Charge transfer with four strictly correlated electrons on 7 sites of a square lattice

A finite lattice model has four electrons, at most one per site. The sites are A (0,0), B (1,0), C (0,1), D (1,1), E (0,2), F (1,2), G (2,2):

  A B
  C D
  E F G

The Coulomb pair energy 60/r is rounded to w = 60, 42, 30, 27, 21 at squared distances r² = 1, 2, 4, 5, 8. For 0 ≤ x ≤ 0.7 the mean occupations are ρ = A 1 − x, B 0.9 − x, C 0.1 + x, D x, E 0.3 + x, F 1 − x, G 0.7. A plan is a mixture of configurations (lists of occupied sites) with these means, and V(x) is the least mean repulsion of any plan.

The pair energies are
   B  C  D  E  F  G
A 60 60 42 30 27 21
B    42 60 27 30 27
C       60 60 42 27
D          42 60 42
E             60 30
F                60

Lower bounds. For a potential u on the sites, let c be the least of repulsion minus summed u over the 35 configurations. Averaging over a plan gives V(x) ≥ c + Σ u_i ρ_i(x), a line of slope u_C + u_D + u_E − u_A − u_B − u_F. Each u below is optimal at the stated x, and a configuration that attains c is in brackets.
1. At x = 0, u = (15, 6, 18, 18, 9, 39, 0) has c = 234 − 69 = 165 (ABEF) and Σuρ = 63.9 − 15x, so V ≥ 228.9 − 15x.
2. At x = 0.7, u = (21, 3, 75, 54, 42, 51, 0) has c = 291 − 201 = 90 (ACDF) and Σuρ = 94.8 + 96x, so V ≥ 184.8 + 96x.
3. Lines 1 and 2 cross at x ≈ 0.40, where u = (33, 24, 60, 45, 33, 48, 0) has c = 261 − 165 = 96 (ABCF) and Σuρ = 118.5 + 33x, so V ≥ 214.5 + 33x.
4. Lines 2 and 3 cross at x ≈ 0.47, where u = (15, 6, 69, 54, 33, 48, 0) has c = 291 − 186 = 105 (ACDF) and Σuρ = 85.2 + 87x, so V ≥ 190.2 + 87x.

Upper bounds. At both ends, and wherever the highest line changes, a plan attains it:
x = 0: 0.6 ABFG + 0.3 ABEF + 0.1 ACFG costs 0.6·225 + 0.3·234 + 0.1·237 = 228.9.
Lines 1 and 3, x = 14.4/48 = 0.3: 0.3 ABEF + 0.3 ADEG + 0.3 BCFG + 0.1 ACFG costs 0.3·234 + 0.3·207 + 0.3·228 + 0.1·237 = 224.4.
Lines 3 and 4, x = 24.3/54 = 0.45: 0.45 ADEG + 0.3 BCEF + 0.15 BCFG + 0.1 ACFG costs 0.45·207 + 0.3·261 + 0.15·228 + 0.1·237 = 229.35.
Lines 4 and 2, x = 5.4/9 = 0.6: 0.3 ADEG + 0.3 BCEF + 0.3 CDEG + 0.1 ACFG costs 0.3·207 + 0.3·261 + 0.3·261 + 0.1·237 = 242.4.
x = 0.7: 0.5 CDEG + 0.2 ADEG + 0.2 BCEF + 0.1 ACEF costs 0.5·261 + 0.2·207 + 0.2·261 + 0.1·279 = 252.
Mixing neighbouring plans attains it in between, so V is exact throughout. Its greatest sag below its end-to-end chord is 14.4, and relative to that the largest gap was 32% with 2 lines and 8.0% with 3.

At a kink two potentials are optimal, so their difference stops a combination of counts n from fluctuating:
x | slope | in every optimal plan
0.3 | −15 → 33 | 8n(C) + 3n(D) + 2n(E) − 3n(F) − 6n(G) = −1, and also n(CE) = 1
0.45 | 33 → 87 | n(CD) − 2n(AB) = −1
0.6 | 87 → 96 | 3n(E) + 2n(AC) + n(F) − n(B) = 5, and also n(ACE) = 2
For any bias b between 33 and 87, V(x) − bx is least at x = 0.45.